Order of two Bloch levels at Z in an orthorhombic lattice with space group Pnna

A particle in the infinite continuum has H = −∇² + V, with

V = −0.4 C₁ − 0.6 C₂ + 0.8 C₃
C₁ = sin x sin z
C₂ = cos y cos z
C₃ = cos x sin y sin z

The coordinates are the phases bᵢ·r of the cell's reciprocal basis, so ∇² = ∂x² + 1.5∂y² + 2∂z², with energies in units of ħ²b₁²/2m. Reciprocal vectors G = (h, j, l) have integer entries, and |G|² = h² + 1.5j² + 2l².

At Bloch vector k = (0, 0, 1/2), sector A is odd under (x, y, z) → (x + π, y, −z) and (−x, −y, −z). Sector B is even under (−x, −y, −z), and odd under (x + π, y, −z). Bound their lowest levels, E_A and E_B, and Δ = E_B − E_A.

Bounds and percentage ranges are rounded outwards (lower limits down, upper ones up), and each term in a sum's upper bound is rounded up. Percentages and bounds on Δ come from the printed numbers.

Term by term V ≥ −(0.4×1 + 0.6×1 + 0.8×1) = −1.8, and subdividing the cell proves V ≥ v = −0.895.

Sector A has symmetrized waves of kinetic energy 0.5, 1.5, 2, …, of which nine are needed.

function | kinetic energy t | mean square
f₁ = sin(z/2) | 0.5 | 1/2
f₂ = sin x cos(z/2) | 1.5 | 1/4
f₃ = cos y sin(z/2) | 2 | 1/4
f₄ = sin(x + y) cos(z/2) | 3 | 1/4
f₅ = sin(x − y) cos(z/2) | 3 | 1/4
f₆ = sin x cos(3z/2) | 5.5 | 1/4
f₇ = cos y sin(3z/2) | 6 | 1/4
f₈ = sin(x + y) cos(3z/2) | 7 | 1/4
f₉ = sin(x − y) cos(3z/2) | 7 | 1/4

C₁f₁ = (1/2) f₂ − (1/2) f₆
C₂f₁ = −(1/2) f₃ + (1/2) f₇
C₃f₁ = (1/4) f₄ − (1/4) f₅ − (1/4) f₈ + (1/4) f₉
Vf₁ = −0.2 f₂ + 0.3 f₃ + 0.2 f₄ − 0.2 f₅ + 0.2 f₆ − 0.3 f₇ − 0.2 f₈ + 0.2 f₉

So f₁ has energy θ = 0.5, and squared couplings (after normalization) w₂ = 0.2²/2 = 0.02, w₃ = 0.3²/2 = 0.045, w₄ = 0.2²/2 = 0.02, w₅ = 0.2²/2 = 0.02, w₆ = 0.2²/2 = 0.02, w₇ = 0.3²/2 = 0.045, w₈ = 0.2²/2 = 0.02 and w₉ = 0.2²/2 = 0.02. W = V − v is nonnegative with mean 0.895 in f₁, so Cauchy–Schwarz gives W ≥ |Wf₁⟩⟨Wf₁|/⟨f₁, Wf₁⟩ (Aronszajn). This rank-one term lifts the lowest level of −∇² + v from −0.395 to at least E, for any E between that and the next level, 0.605, at which Σ w/(t + v − E) ≤ 0.895²/(E + 0.395) − 0.895. At E = 0.34 the left side is 0.02/0.265 + 0.045/0.765 + 0.04/1.765 + 0.02/4.265 + 0.045/4.765 + 0.04/5.765 ≤ 0.076 + 0.059 + 0.023 + 0.005 + 0.010 + 0.007 = 0.180 and the right is at least 0.194, so E_A ≥ 0.34. V averages 0 in f₃, so f₁ + u f₃ has energy (0.5 + 0.3 u + u²)/(1 + 0.5 u²), and u = −0.2 gives E_A ≤ 0.48.

Sector B starts at t = 1.5, 2, 3, …, of which 13 are needed.

function | t | mean square
g₁ = cos x cos(z/2) | 1.5 | 1/4
g₂ = sin y sin(z/2) | 2 | 1/4
g₃ = cos(x + y) cos(z/2) | 3 | 1/4
g₄ = cos(x − y) cos(z/2) | 3 | 1/4
g₅ = sin 2x sin(z/2) | 4.5 | 1/4
g₆ = sin(2x + y) sin(z/2) | 6 | 1/4
g₇ = sin(2x − y) sin(z/2) | 6 | 1/4
g₈ = sin y sin(3z/2) | 6 | 1/4
g₉ = cos(x + y) cos(3z/2) | 7 | 1/4
g₁₀ = cos(x − y) cos(3z/2) | 7 | 1/4
g₁₁ = sin 2x sin(3z/2) | 8.5 | 1/4
g₁₂ = sin(2x + y) sin(3z/2) | 10 | 1/4
g₁₃ = sin(2x − y) sin(3z/2) | 10 | 1/4

C₁g₁ = (1/4) g₅ + (1/4) g₁₁
C₂g₁ = (1/4) g₃ + (1/4) g₄ + (1/4) g₉ + (1/4) g₁₀
C₃g₁ = (1/4) g₂ + (1/8) g₆ − (1/8) g₇ + (1/4) g₈ + (1/8) g₁₂ − (1/8) g₁₃
Vg₁ = 0.2 g₂ − 0.15 g₃ − 0.15 g₄ − 0.1 g₅ + 0.1 g₆ − 0.1 g₇ + 0.2 g₈ − 0.15 g₉ − 0.15 g₁₀ − 0.1 g₁₁ + 0.1 g₁₂ − 0.1 g₁₃

Here θ = 1.5, and w₂ = 0.2² = 0.04, w₃ = 0.15² = 0.0225, w₄ = 0.15² = 0.0225, w₅ = 0.1² = 0.01, w₆ = 0.1² = 0.01, w₇ = 0.1² = 0.01, w₈ = 0.2² = 0.04, w₉ = 0.15² = 0.0225, w₁₀ = 0.15² = 0.0225, w₁₁ = 0.1² = 0.01, w₁₂ = 0.1² = 0.01 and w₁₃ = 0.1² = 0.01. Now W has mean 0.895, and E = 1.05 lies between 0.605 and 1.105. The sum is 0.04/0.055 + 0.045/1.055 + 0.01/2.555 + 0.06/4.055 + 0.045/5.055 + 0.01/6.555 + 0.02/8.055 ≤ 0.728 + 0.043 + 0.004 + 0.015 + 0.009 + 0.002 + 0.003 = 0.804, against 0.895²/0.445 − 0.895 ≥ 0.905, so E_B ≥ 1.05. V averages 0 in g₂, so g₁ + u g₂ has energy (1.5 + 0.4 u + 2 u²)/(1 + u²), and u = −0.35 gives E_B ≤ 1.43.

So far 0.57 ≤ Δ ≤ 1.09, which already puts A lower. Now let P project on a sector's n functions of least kinetic energy, listed above or not. Ritz's upper bound ignores the rest. Schur's lower bound keeps the couplings to them, but lowers V to −0.895 among them. Aronszajn's lowers W = V + 0.895 ≥ 0 to WP(PWP)⁻¹PW, and also bounds the second level, which Temple's inequality needs.

sector | n | Ritz (upper) | Schur | Aronszajn | Temple | (upper − best lower)/splitting | time
A | 1 | 0.50 | 0.32 | 0.34 | −0.73 | 17% | 4 ms
A | 3 | 0.452 | 0.407 | 0.409 | 0.302 | 4.5% | 4 ms
A | 7 | 0.437 | 0.415 | 0.416 | 0.332 | 2.2% | 4 ms
A | 16 | 0.41887 | 0.41855 | 0.41856 | 0.41591 | 0.032% | 5 ms
A | 40 | 0.418597 | 0.418582 | 0.418582 | 0.418348 | 0.0016% | 8 ms
B | 1 | 1.50 | 1.00 | 1.05 | no bound | 47% | 4 ms
B | 4 | 1.404 | 1.370 | 1.371 | 1.166 | 3.4% | 5 ms
B | 9 | 1.389 | 1.374 | 1.374 | 1.260 | 1.6% | 5 ms
B | 21 | 1.37653 | 1.37597 | 1.37598 | 1.36818 | 0.057% | 6 ms
B | 48 | 1.376042 | 1.376020 | 1.376020 | 1.375470 | 0.0023% | 10 ms
B | 107 | 1.37602171 | 1.37602169 | 1.37602169 | 1.37602135 | 2.1×10⁻⁶% | 25 ms

Hence 0.95742469 ≤ Δ ≤ 0.95743971, and A is lower. Among all the levels at this k (uncertified), E_A is shared by bands 1 and 2 and E_B is shared by bands 3 and 4.

First-order perturbation theory gives Δ = 1. Second order gives 0.5 − 0.02/1 − 0.045/1.5 − 0.04/2.5 − 0.02/5 − 0.045/5.5 − 0.04/6.5 ≈ 0.415664 for A, which is provably too low, by 0.30% to 0.31% of |Δ|. For B it gives 1.5 − 0.04/0.5 − 0.045/1.5 − 0.01/3 − 0.06/4.5 − 0.045/5.5 − 0.01/7 − 0.02/8.5 ≈ 1.361370, which is provably too low, by about 1.5% of |Δ|.

Against E_B ≈ 1.37602, at n = 9 the Ritz value, 1.38810, is 0.01208 too high and the Schur bound, 1.37407, is 0.00195 too low. The omitted part of the state has mean kinetic energy 7.7 and mean potential −0.03 (uncertified), where the bound assumes −0.895. Giving every omitted function the least of their kinetic energies, 6.5, makes the Schur bound 1.36927, which multiplies its error by 3.5. Using the floor −1.8 instead makes the Schur bound 1.37123, which multiplies its error by 2.5.